Raising a lower bound with cutting planes, one fixed square at a time: 3 electrons in 3 orbitals of NO at 1.16 Å

NO, with its nuclei 1.16 Å apart along z. We keep 3 electrons in 3 localized ROHF/cc-pVDZ orbitals of the doublet, and freeze the other 12. Filled in the mean field: 1 = sp(N). Half filled: 2 = πx*(N–O). Empty: 3 = πy*(N–O).

Let a_p and b_p remove an up and a down electron from orbital p, and E_pq = a_p†a_q + b_p†b_q. Then H = Σ h_pq E_pq + ½ Σ (pq|rs) (E_pq E_rs − δ_qr E_ps) is defined by these rounded integrals, with h_pq = h_qp and (pq|rs) = (qp|rs) = (rs|pq). Any others are set to zero. That can drop small repulsion integrals. With that and the rounding, this H is only a model of the active space. Energies are in millihartree.
h11 = −2124, h22 = −1505, h33 = −1475
(11|11) = 771, (11|22) = 589, (11|33) = 578, (22|22) = 600, (22|33) = 561, (33|33) = 626
(12|12) = 93, (13|13) = 85, (23|23) = 25

E₀ is the lowest energy of this finite-basis H for 3 electrons with total spin 1/2. ⟨H⟩ is linear in the moments γ_pq = ⟨E_pq⟩ and Γ(pq|rs) = ⟨E_pq E_rs⟩ − δ_qr γ_ps, the spin-free one- and two-electron reduced density matrices (RDMs). As H is real, we can take the state to be real, with γ_pq = γ_qp and Γ(pq|rs) = Γ(rs|pq) = Γ(qp|sr). Minimizing ⟨H⟩ over all values of the moments that meet a chosen set of necessary conditions is a semidefinite program, and gives a lower bound (the variational 2-RDM method, or bootstrap).

Our operators are the excitations E_pq, the triplet excitations M_pq = √6 b_p†a_q, the singlet pairs S_pq = b_q a_p + b_p a_q, the triplet pairs T_pq = √6 a_q a_p, the hole pairs S† and T†, and c_p = √2 a_p and c†. The square roots only clear fractions. Averaging a state over all directions of its spin leaves γ and Γ unchanged, so we always do so, for trial states too. Then γ and Γ determine the averages of our operators' products. Normal ordering gives
⟨M_pq†M_rs⟩ = 3δ_pr γ_qs − Γ(qp|rs) − 2Γ(qs|rp)
⟨S_pq†S_rs⟩ = Γ(pr|qs) + Γ(ps|qr)
For holes, add 2δ_pq w_rs + 2δ_rs w_pq − δ_ps w_rq − δ_rq w_ps to each Γ(pq|rs), where w = δ − γ.

The N-representability conditions that we impose are:
- Sum rules, two for the number of electrons and one for the total spin: R = Σ γ_pp − 3, R_pq = Σ_r Γ(pq|rr) − 2γ_pq and V = Σ Γ(pq|qp) are zero.
- Box bounds: 0 ≤ γ_pp ≤ 2, 0 ≤ Γ(pp|qq) ≤ 4, and any other γ is within ±1 and Γ within ±2.
- ⟨A†A⟩ ≥ 0 for each single operator A above.
- The square O†O has ⟨O†O⟩ ≥ 0 for every real combination O of the operators in a chosen basis, so that their moment matrix ⟨A†B⟩ is positive semidefinite. It has a block for each type of operator, and the constant 1 counts as type E. Complete blocks give the P (S, T), Q (S†, T†) and G (E, M) conditions.

This H is small enough to diagonalize, so we do that first. To make a trial state, we take the main kets of the exact lowest state, and optimize and round their amplitudes. This trial state, which we don't normalize, gives an upper bound. In its kets, pq creates the singlet pair a_p†b_q† + a_q†b_p†, pp creates a_p†b_p†, and a lone p creates a_p†.
ψ = 100|11 2⟩ − 7|33 2⟩
Its energy is U ≈ −3903.161, and its correlation energy, counted from its first ket, is 6.2. The orbitals hold 1.99, 1.00 and 0.01 electrons. By the gap we mean U minus the lower bound, and by a gain or loss a rise or fall of the lower bound. We also solve with complete blocks beforehand, and use that bound and E₀ to judge our progress and decide when to stop.

We start with the operators that act only within orbitals {1, 3}:
Block E: 1, E11, E13, E31, E33
Block M: M11, M13, M31, M33
Block S: S11, S13, S33
Block S†: S11†, S13†, S33†
Block T: T13
Block T†: T13†
Block c: c1, c3
Block c†: c1†, c3†
The bound is then −4139.6.

Instead of enlarging the basis, we now add cutting planes: single conditions ⟨O†O⟩ ≥ 0, in which O has up to 3 terms with fixed coefficients. The most violated cut on a few operators is the lowest eigenvector of their moment matrix at the minimizer. We also try 1 − θ times that matrix plus θ times the trial state's, which favours an O that nearly annihilates ψ. The eigenvectors are scaled and rounded to integers.

If the square averages to −v at the minimizer and to s in ψ, then moving the minimizer a fraction v/(v + s) of the way to ψ satisfies the cut. So its gain has the ceiling gap × v/(v + s). At each step we search all the operators, in the basis or not, for small sets that give a violated cut, and shortlist up to ten by cheap estimates that use ψ. We make their cuts for θ = 0, 0.5, 0.8 and 0.95, and discard any that the minimizer satisfies. We try the rest by solving again, and keep the best. Those that we show or work through are picked afterwards: the winner, and a random sample that favours cuts from the same set. Choices are made before rounding, and ties or very near ties are broken arbitrarily. Gains, losses and computed bounds follow from the rounded gaps, so a very small gain or loss shows as zero. Moments, matrix entries, weights and other diagnostics are each rounded from unrounded values, so they can disagree in the last digits, or show as zero when small. Numbers are computed in floating point unless they are called proved. Proved bounds are rounded outwards, and the windows between them come from the printed numbers, as do percentages. By the minimizer we mean the optimal moments, taken near their analytic centre if they aren't unique.

The dual solution is a certificate: it writes ⟨H⟩ as the bound plus nonnegative terms, such as weighted squares. A term's slack is its value in ψ, so the slacks add up to the gap and show where the bound, or ψ, falls short. In a tight certificate, an operator's square can therefore have a large weight only if the operator nearly annihilates ψ. A certificate's split into squares isn't unique, so squares that we quote in different places can come from different splits.

Step 1. The gap is 236.4. We try 16 cuts, and show 8.
The minimizer has Γ(12|12) = −2 (0.00 in ψ; coefficient 93 in ⟨H⟩, counting every term with this moment). For A = M12 and B = M21,
⟨A†A⟩ = 3γ22 − 2Γ(11|22) − Γ(12|21) = 0.02
⟨A†B⟩ = −3Γ(12|12) = 6, ⟨B†B⟩ = 3γ11 − 2Γ(11|22) − Γ(12|21) = 2.99
In ψ, these entries are 0.015; 0, 2.985.
θ | O | ⟨O†O⟩ | in ψ | ceiling | gain
0 | A − B | −9.0 | 3.0 | 177 | 115.6
0.5 | 2A − B | −21 | 3.0 | 207 | 161.9
0.8 | 3A − B | −33 | 3.1 | 216 | 169.3
0.95 | 7A − B | −80 | 3.7 | 226 | 175.3
0.8 | 3 E12 + E21 | −11 | 1.0 | 217 | 169.5
0.95 | 6 S22 + 6 S33 + S11 | −335 | 1.3 | 235 | 58.1
0.5 | S22 + S33 | −8.0 | 0.02 | 236 | 49.9
0.95 | S11† + S22† | −8.0 | 0.02 | 236 | 115.6
We keep the square of 7 M12 − M21. Since M12 puts an electron into the nearly full sp(N), it nearly annihilates ψ, and its square averages to only 0.015 there.

Step 2. The gap is 61.1. We try 14 cuts, and show 5.
Slack in each block or other part of the certificate, leaving out any that rounds to zero: box bounds 50, single operators 1, E 1, M 1, cuts 8.
The minimizer has Γ(23|23) = −2 (0.00 in ψ; coefficient 25 in ⟨H⟩). For A = S22 and B = S33,
⟨A†A⟩ = 2Γ(22|22) = 0
⟨A†B⟩ = 2Γ(23|23) = −4, ⟨B†B⟩ = 2Γ(33|33) = 0.06
In ψ, these entries are 0; 0, 0.02.
θ | O | ⟨O†O⟩ | in ψ | ceiling | gain
0 | A + B | −7.9 | 0.02 | 61 | 49.6
0.5 | 10 E12 + E21 | −1.9 | 1.5 | 34 | 2.3
0 | E23 + E32 | −3.0 | 1.0 | 46 | 37.1
0.95 | 7 M23 − M32 | −80 | 3.7 | 58 | 9.8
0 | 2 S22† + S33† | −12 | 4.0 | 46 | 20.0
We keep the square of S22 + S33. Since S33 takes an electron from the nearly empty πy*(N–O), it nearly annihilates ψ, and its square averages to only 0.020 there.

Step 3. The gap is 11.54. We try 16 cuts, and show 5.
Terms with most slack, taking at most one from each block: the square of M12 − 0.14 M21 with weight 108 has 8.2.
The minimizer has Γ(12|12) = −0.15 (0.00 in ψ; coefficient 93 in ⟨H⟩). For A = S11† and B = S22†,
⟨A†A⟩ = 4 − 4γ11 + 2Γ(11|11) = 0.07
⟨A†B⟩ = 2Γ(12|12) = −0.30, ⟨B†B⟩ = 4 − 4γ22 + 2Γ(22|22) = 0
In ψ, these entries are 0.02; 0, 0.
θ | O | ⟨O†O⟩ | in ψ | ceiling | gain
0 | A + B | −0.53 | 0.020 | 11.1 | 2.22
0.95 | 2B + A | −1.1 | 0.02 | 11.3 | 1.08
0.5 | 10 E12 + E21 | −2.0 | 1.5 | 6.6 | 2.20
0.8 | 40 S22 + S11 | −20 | 4.0 | 9.6 | 0.11
0 | 5 S22 + 4 S33 + S11 | −3.4 | 2.1 | 7.1 | 0.94
We keep the square of S11† + S22†.

Step 4. The gap is 9.32. We try 14 cuts, and show 7.
Slack by part: single operators 0.8, E 0.4, M 0.3, cuts 6.7, S† 1.1.
The minimizer has Γ(12|12) = −0.14 (0.00 in ψ; coefficient 93 in ⟨H⟩). For A = S11†, B = S22† and C = S33†,
⟨A†A⟩ = 4 − 4γ11 + 2Γ(11|11) = 0.0524
⟨A†B⟩ = 2Γ(12|12) = −0.2893, ⟨B†B⟩ = 4 − 4γ22 + 2Γ(22|22) = 0.526
⟨A†C⟩ = 2Γ(13|13) = −0.427, ⟨B†C⟩ = 2Γ(23|23) = −0.05, ⟨C†C⟩ = 4 − 4γ33 + 2Γ(33|33) = 3.47
In ψ, these entries are 0.02; 0, 0; −0.28, 0, 3.98.
θ | O | ⟨O†O⟩ | in ψ | ceiling | gain
0 | 6A + 3B + C | −5.7 | 1.3 | 7.6 | 2.78
0.5 | 8A + 4B + C | −11 | 0.8 | 8.7 | 2.98
0.8 | 10A + 5B + C | −16 | 0.4 | 9.1 | 2.99
0.95 | 13A + 6B + C | −26 | <0.1 | 9.3 | 3.38
0 | 7 E12 + E21 | −0.77 | 1.2 | 3.6 | 1.60
0.8 | 10 S22 + 10 S33 + S11 | −10 | 0.4 | 9.0 | 0.63
0.8 | 2 S11† + S22† | −0.42 | 0.078 | 7.9 | 2.17
We keep the square of 13 S11† + 6 S22† + S33†. To see why S11† and S33† go together, note that S11†|33 2⟩ = S33†|11 2⟩. These kets have amplitudes −7 and 100 in ψ, so they cancel in S11† + 0.07 S33†. Its square averages to 0 in ψ, against 0.020 for S11† alone.

Step 5. The gap is 5.94. We try 15 cuts, and show 6.
Terms with most slack: the square of M12 − 0.14 M21 with weight 57 has 4.3.
The minimizer has Γ(12|12) = −0.14 (0.00 in ψ; coefficient 93 in ⟨H⟩). For A = S11†, B = S22† and C = S33†,
⟨A†A⟩ = 4 − 4γ11 + 2Γ(11|11) = 0.0326
⟨A†B⟩ = 2Γ(12|12) = −0.2724, ⟨B†B⟩ = 4 − 4γ22 + 2Γ(22|22) = 1.178
⟨A†C⟩ = 2Γ(13|13) = −0.303, ⟨B†C⟩ = 2Γ(23|23) = −0.03, ⟨C†C⟩ = 4 − 4γ33 + 2Γ(33|33) = 2.816
In ψ, these entries are 0.0195; 0, 0; −0.2786, 0, 3.98.
θ | O | ⟨O†O⟩ | in ψ | ceiling | gain
0 | 8A + 2B + C | −4.1 | 0.77 | 5.0 | 4.27
0.5 | 10A + 2B + C | −6.3 | 0.36 | 5.6 | 5.15
0.8 | 12A + 3B + C | −9.0 | 0.10 | 5.9 | 5.08
0.95 | 13A + 3B + C | −10 | <0.1 | 5.9 | 5.42
0.8 | 24 E12 + E21 | −2.1 | 3.8 | 2.11 | 0.42
0.95 | 3 S11† + S22† | −0.16 | 0.18 | 2.80 | 0.88
We keep the square of 13 S11† + 3 S22† + S33†.

Step 6. The gap is 0.517. We try 10 cuts, and show 4.
Terms with most slack: the square of S12† with weight 56 has 0.27; the square of S22 + S33 with weight 4.5 has 0.09.
The minimizer has Γ(23|23) = −0.013 (0.000 in ψ; coefficient 25 in ⟨H⟩). For A = S22 and B = S33,
⟨A†A⟩ = 2Γ(22|22) = 0.0125
⟨A†B⟩ = 2Γ(23|23) = −0.0251, ⟨B†B⟩ = 2Γ(33|33) = 0.0376
In ψ, these entries are 0; 0, 0.0195.
θ | O | ⟨O†O⟩ | in ψ | ceiling | gain
0 | 3A + 2B | −0.038 | 0.078 | 0.169 | 0.028
0.5 | 2A + B | −0.013 | 0.020 | 0.204 | 0.028
0.8 | 13 S22 + 13 S33 + S11 | −4.3 | 0.03 | 0.51 | 0.111
0.95 | 40 S11† + 4 S22† + 3 S33† | −0.66 | 0.16 | 0.42 | 0.019
We keep the square of 13 S22 + 13 S33 + S11. Note that S33|33 2⟩ = S11|11 2⟩. These kets have amplitudes −7 and 100 in ψ, so they cancel in S33 + 0.07 S11. Its square averages to 0 in ψ, against 0.020 for S33 alone.

With 6 cuts, the bound is −3903.567 and the gap is 0.406. We stop here, because the gap meets our target of 0.467. We did try 4 more cuts, which would have gained up to 0.019, but we leave them out. These are the cuts' weights in the final certificate, and what each is now worth:
step | gain when added | weight now | loss if removed now
1 | 175.3 | 0 | 0.000
2 | 49.6 | 0 | 0.000
3 | 2.22 | 0 | 0.000
4 | 3.38 | 0 | 0.000
5 | 5.42 | 0.59 | 5.19
6 | 0.111 | 0.027 | 0.111
Putting the cuts' terms into the basis instead (4 more operators), so that the solver can choose the coefficients, leaves a gap of 0.386.

For comparison, we can always take the most violated cut that we find, with θ = 0. To offset the factors √6, we divide the violations in blocks M, T and T† by 3 before comparing them. That gives these cuts and gaps: 2 S22 + 2 S33 + S11 → 165.9; S11† + S22† → 64.6; 2 S22 + S11 − S33 → 35.3; 2 S11† + S22† → 24.34; 4 S22 + S11 → 15.29; 5 S22 + 4 S33 + S11 → 12.62. After as many cuts, the search above had 0.406.

Completing every block, which gives all of P, Q and G, would leave a gap of 0.378. Adding the T1 and T2 conditions as well, ⟨O†O + OO†⟩ ≥ 0 for every cubic O, would leave 0.008.

For a proof in whole numbers, we take the conditions that we chose, and leave out operators or split blocks wherever that loses little. We then search for whole numbers near their sum-of-squares certificate for 10000⟨H⟩, by lattice reduction and simulated annealing, having found nothing good enough for 10⟨H⟩, 20⟨H⟩, 40⟨H⟩, 100⟨H⟩, 400⟨H⟩, 1000⟨H⟩ or 4000⟨H⟩. Each Gram matrix Z below is given by its lower triangle. It is positive semidefinite, since in Gaussian elimination every pivot is positive, and so Σ Z_AB ⟨A†B⟩ ≥ 0.

M13: 240734
M31: −18818 1471
Pivots: 240734, 0.01

S11†: 1349473
S33†: 104466 8087
Pivots: 1349473, 0.03

Single squares, with |O|² = O†O: 1147246|M11|² + 21718|S23|² + 266|13 S22 + 13 S33 + S11|² + 863923|S13†|² + 701718|S12†|² + 5873|13 S11† + 3 S22† + S33†|²
Sum rules: −8756380 R + 2498045 R11 + 2690237 R22 + 2898031 R33 + 114141 V
Subtract the averages of all these from 10000⟨H⟩. For example, these coefficients of 10000⟨H⟩ split as follows:
γ11: −21240000 = −2094051 (single squares) + 4413 (M) − 5397892 (S†) − 13752470 (sum rules)
γ22: −15050000 = −913146 (single squares) − 14136854 (sum rules)
Γ(12|12): 930000 = 930020 (single squares) − 20 (remainder)
Γ(12|21): 930000 = 701718 (single squares) + 228282 (sum rules)
Γ(13|13): 850000 = 319228 (single squares) + 112908 (M) + 417864 (S†)
Γ(13|31): 850000 = 863923 (single squares) − 242205 (M) + 228282 (sum rules)
Γ(23|23): 250000 = 250292 (single squares) − 292 (remainder)
Γ(23|32): 250000 = 21718 (single squares) + 228282 (sum rules)
The remainder is −39035730 + 3γ33 + 4411Γ(11|33) − 20Γ(12|12) + 14Γ(22|33) − 292Γ(23|23), which by the box bounds is at least −39036354.
So E₀ ≥ −39036354/10000. The computed bound was −3903.567, so this shorter proof gives up 0.068.

With the trial state, we have proved −3903.636 ≤ E₀ ≤ −3903.161, a window of 0.475, or 7.7% of ψ's correlation energy. Our earlier diagonalization gave E₀ ≈ −3903.169, so the lower bound is off by 0.467 and the upper by 0.008.